The best order of 6 unequal screened charges in a linear harmonic trap

6 classical particles move on the x axis: 3 of kind A (charge q = 1, trap energy 0.5x² + 0.1x), 2 of kind B (charge q = 1, trap energy 0.5x² − 0.1x) and 1 of kind C (charge q = 2, trap energy x² − 0.4x). A pair at distance r adds qq′ exp(−r)/r. Find the order in the ground state, and enclose its energy E₀.

Bounds, including the cost of other orders, are rounded outwards (lower ones down, upper ones up), and the closest rival's energy down and its slack up. Percentages come from the printed bounds.

In a fixed order each pair energy is convex in x′ − x, so it lies above its tangent at trial positions, a constant force qq′ e⁻ʳ(1 + r)/r². The particles then decouple. With G the net force on one from the others and the linear term, minimizing kx²/2 − Gx, where k = q, gives E ≥ E_trial − Σ (kx − G)²/(2k) for that whole order. Take AAABCB at −1.945, −1.182, −0.519, 0.127, 0.951, 1.918. For each later particle, a row gives the distance, the pair energy and the force on that particle.
A₁ | 0.763, 0.611095, 1.412 | 1.426, 0.168491, 0.2866 | 2.072, 0.060779, 0.0901 | 2.896, 0.038152, 0.0513 | 3.863, 0.005437, 0.0068
A₂ | 0.663, 0.777229, 1.9495 | 1.309, 0.206333, 0.364 | 2.133, 0.111094, 0.1632 | 3.1, 0.014532, 0.0192
A₃ | 0.646, 0.811359, 2.0673 | 1.47, 0.312824, 0.5256 | 2.437, 0.035873, 0.0506
B₄ | 0.824, 1.064741, 2.3569 | 1.791, 0.093129, 0.1451
C₅ | 0.967, 0.786395, 1.5996
particle | G | kx | slack
A₁ | −1.9468 | −1.945 | 1.6×10⁻⁶
A₂ | −1.1839 | −1.182 | 1.8×10⁻⁶
A₃ | −0.5074 | −0.519 | 6.7×10⁻⁵
B₄ | 0.1194 | 0.127 | 2.9×10⁻⁵
C₅ | 1.8974 | 1.902 | 5.3×10⁻⁶
B₆ | 1.9213 | 1.918 | 5.4×10⁻⁶
The rows' pair energies sum to 0.883954 + 1.109188 + 1.160056 + 1.15787 + 0.786395, and the trap adds 4.527083. The minimum for AAABCB is therefore in [9.62443, 9.62455].

trial for AAABCB | lower | upper | gap/E₀
equal spacing 0.8 from −2.1, matched to the equilibrium | 7.5 | 10.0 | 26%
equilibrium rounded to 0.1 | 8.6 | 9.7 | 11%
equilibrium rounded to 0.01 | 9.6182 | 9.6249 | 0.070%
equilibrium rounded to 0.001 | 9.62443 | 9.62455 | 0.0012%

The closest rival, AAACBB, taken at −1.92, −1.15, −0.48, 0.35, 1.19, 1.96, has the unbalanced forces 0.0022, −0.045, 0.0152, −0.0105, 0.0372, 0.0008, so it can't go below its energy less its slack, 9.63096 − 0.00186 = 9.6291. Certifying all 60 orders at their equilibria, in interval arithmetic, took 0.08 s. The table has the lowest 14 and the highest two.
rank | order | spacings | E, at least
1 | AAABCB | 0.76, 0.66, 0.65, 0.82, 0.97 | 9.624539
2 | AAACBB | 0.77, 0.67, 0.83, 0.84, 0.77 | 9.63078
3 | AABACB | 0.76, 0.67, 0.63, 0.83, 0.97 | 9.751
4 | AAABBC | 0.76, 0.66, 0.63, 0.64, 0.87 | 9.785
5 | ABAACB | 0.77, 0.65, 0.63, 0.83, 0.97 | 9.882
6 | AABABC | 0.76, 0.66, 0.62, 0.64, 0.87 | 9.910
7 | AABCAB | 0.77, 0.68, 0.81, 0.82, 0.78 | 9.961
8 | AACABB | 0.78, 0.87, 0.79, 0.67, 0.76 | 9.967
9 | BAAACB | 0.74, 0.65, 0.63, 0.83, 0.97 | 10.033
10 | AABBAC | 0.76, 0.66, 0.62, 0.62, 0.88 | 10.036
11 | ABAABC | 0.77, 0.64, 0.62, 0.64, 0.87 | 10.041
12 | ABACAB | 0.78, 0.66, 0.82, 0.82, 0.78 | 10.095
13 | AACBAB | 0.78, 0.87, 0.79, 0.65, 0.76 | 10.098
14 | AABBCA | 0.77, 0.67, 0.63, 0.81, 0.93 | 10.105
59 | CBABAA | 0.82, 0.60, 0.60, 0.62, 0.73 | 11.76
60 | CBBAAA | 0.82, 0.60, 0.59, 0.63, 0.73 | 11.88
The first equilibrium's energy is at most 9.624540. So 9.624539 ≤ E₀ ≤ 9.624540, and the ground state is AAABCB. Any other order costs at least 0.0062 more, about 0.064% of E₀.